The Ising ferromagnet in a field on a three-dimensional net with coordination 4, 5 and 7, from its Lee–Yang zeros

The infinite net has sites A, B and C in each cell (r₁,r₂,r₃). The bonds are A–B, A–C, A–C(0,−1,0), A–C(−1,−1,0), B–B(0,0,1), B–C, B–C(−1,0,0), C–C(0,0,1) and their translates, where a bare letter means cell 0. Relative to all spins up, each bond of unlike spins has weight u = e^(−2βJ) = 3/4, and each down spin z = e^(−2βh) = 1/2. Bound p = lim (ln Z)/N per site.

Bounds are rounded outwards (lower ones down, upper ones up), and the table's gaps come from the printed numbers.

By Lee and Yang all zeros lie at z = e^(iθ), so p is the mean of g(x) = ½ ln(1/4 + (1/2)x) over x = 2 − 2cos θ in [0, 4], and g's derivatives alternate in sign. The cluster expansion p = Σ bₖzᵏ gives cₖ = ⟨cos kθ⟩ = −k bₖ, and then ⟨x⟩ = 2 − 2c₁, ⟨x²⟩ = 6 − 8c₁ + 2c₂, and so on.

A cell has one site of coordination 4, one site of coordination 5 and one site of coordination 7, eight bonds, one triangle and three four-rings. Expanding the density of down spins on Weitz's tree of self-avoiding walks gives, per cell of three sites:
3b₁ = u⁴ + u⁵ + u⁷, so c₁ ≈ −0.2291
3b₂ = u⁷ + (1/2)u⁸ + 2u⁹ + (1/2)u¹⁰ − 3u¹¹ − u¹² − (3/2)u¹⁴, so c₂ ≈ −0.1178
3b₃ = 3u¹⁰ + 3u¹¹ + (10/3)u¹² − 7u¹³ − 7u¹⁴ + (7/3)u¹⁵ − 11u¹⁶ − 4u¹⁷ + 12u¹⁸ + 3u¹⁹ + (10/3)u²¹, so c₃ ≈ −0.08934
3b₄ = 3u¹² + 7u¹³ + (7/2)u¹⁴ + 6u¹⁵ − (39/4)u¹⁶ − 25u¹⁷ − 52u¹⁸ − 40u¹⁹ + (357/4)u²⁰ + 55u²¹ − (65/2)u²² + 46u²³ + (35/2)u²⁴ − 49u²⁵ − 11u²⁶ − (35/4)u²⁸, so c₄ ≈ −0.06006
3b₅ = u¹⁴ + 15u¹⁵ + 11u¹⁶ + 27u¹⁷ + 52u¹⁸ − 121u¹⁹ − (1404/5)u²⁰ − 125u²¹ + 259u²² + 297u²³ − 69u²⁴ + (1776/5)u²⁵ + 377u²⁶ − 697u²⁷ − 382u²⁸ + 252u²⁹ − 169u³⁰ − 71u³¹ + 201u³² + 43u³³ + (126/5)u³⁵, so c₅ ≈ −0.03988
The next cₖ are about −0.0224, −0.00635, 0.00416.

For k = 0, 1, …, the moments mₖ = ⟨xᵏ⟩ begin 1, 20137/8192, then about 7.59684, 25.6366, 90.3656, 326.845. The means of (4 − x)xᵏ begin 12631/8192, then about 2.23568, 4.75081, 12.1806, 34.6174. These means, and the rules and series below, use the unrounded cₖ.

A Gauss, Radau or Lobatto rule replaces the spectrum by a few weighted nodes with the same moments up to order K, fixing none, one or both ends of x's range as nodes. The others are the roots of a polynomial that is orthogonal under the weight which vanishes at those ends. The rule integrates a Hermite interpolant of g, whose remainder has one sign, so rules with a node at 0 give lower bounds and the others upper bounds.
K = 1: Lobatto gives 0.38547 g(0) + 0.61453 g(4) ≈ −0.26719 + 0.24917, so p ≥ −0.019.
   Gauss gives g(2.458), so p ≤ 0.196.
K = 2: Radau gives 0.2046 g(0) + 0.7954 g(3.090) ≈ −0.1418 + 0.2327, so p ≥ 0.090.
   Radau gives 0.6046 g(1.450) + 0.3954 g(4) ≈ −0.0077 + 0.1603, so p ≤ 0.153.
K = 3: Lobatto gives 0.12245 g(0) + 0.56111 g(2.125) + 0.31644 g(4) ≈ −0.085 + 0.076 + 0.128, so p ≥ 0.119.
   Gauss, from the roots of x² − 4.4791x + 3.4134, gives 0.4137 g(0.9738) + 0.5863 g(3.505) ≈ −0.063 + 0.204, so p ≤ 0.141.
K = 4: Radau, from the roots of x² − 5.15898x + 5.51452, gives 0.07796 g(0) + 0.42367 g(1.5121) + 0.498373 g(3.64685) ≈ −0.05404 + 0.00128 + 0.18171, so p ≥ 0.1289.
   Radau, from the roots of x² − 3.5067x + 2.0035, gives 0.3038 g(0.7186) + 0.4497 g(2.788) + 0.24653 g(4) ≈ −0.0753 + 0.1118 + 0.1000, so p ≤ 0.1365.

Gaps are relative to the last row's midpoint, p ≈ 0.134.
K | p ≥ | p ≤ | gap/p
5 | 0.1322 | 0.1351 | 2.2%
6 | 0.1334 | 0.1346 | 0.90%
7 | 0.13391 | 0.13436 | 0.34%
8 | 0.13410 | 0.13429 | 0.14%
These rules and 8 exact moments took 3 s. Up to K = 1 the lower rules don't beat the trivial p ≥ 0. The cluster expansion begins with about 0.1145 + 0.01473 + 0.003722 + 0.0009385 ≈ 0.1339. Over a range of z, K = 8 gives:
z | p ≥ | p ≤
1/10 | 0.023527 | 0.023528
1/4 | 0.061481 | 0.061482
1/2 | 0.13410 | 0.13429
3/4 | 0.2209 | 0.2253
9/10 | 0.274 | 0.292

The magnetization is M = ⟨(3/4)/(1/4 + (1/2)x)⟩. That function's derivatives have the opposite signs, so the K = 8 rules swap sides and give 0.6782 ≤ M ≤ 0.6813. Using only |cₖ| ≤ 1 beyond order 8 would leave a gap of 0.00079 in p, 4.2 times the one in the row K = 8.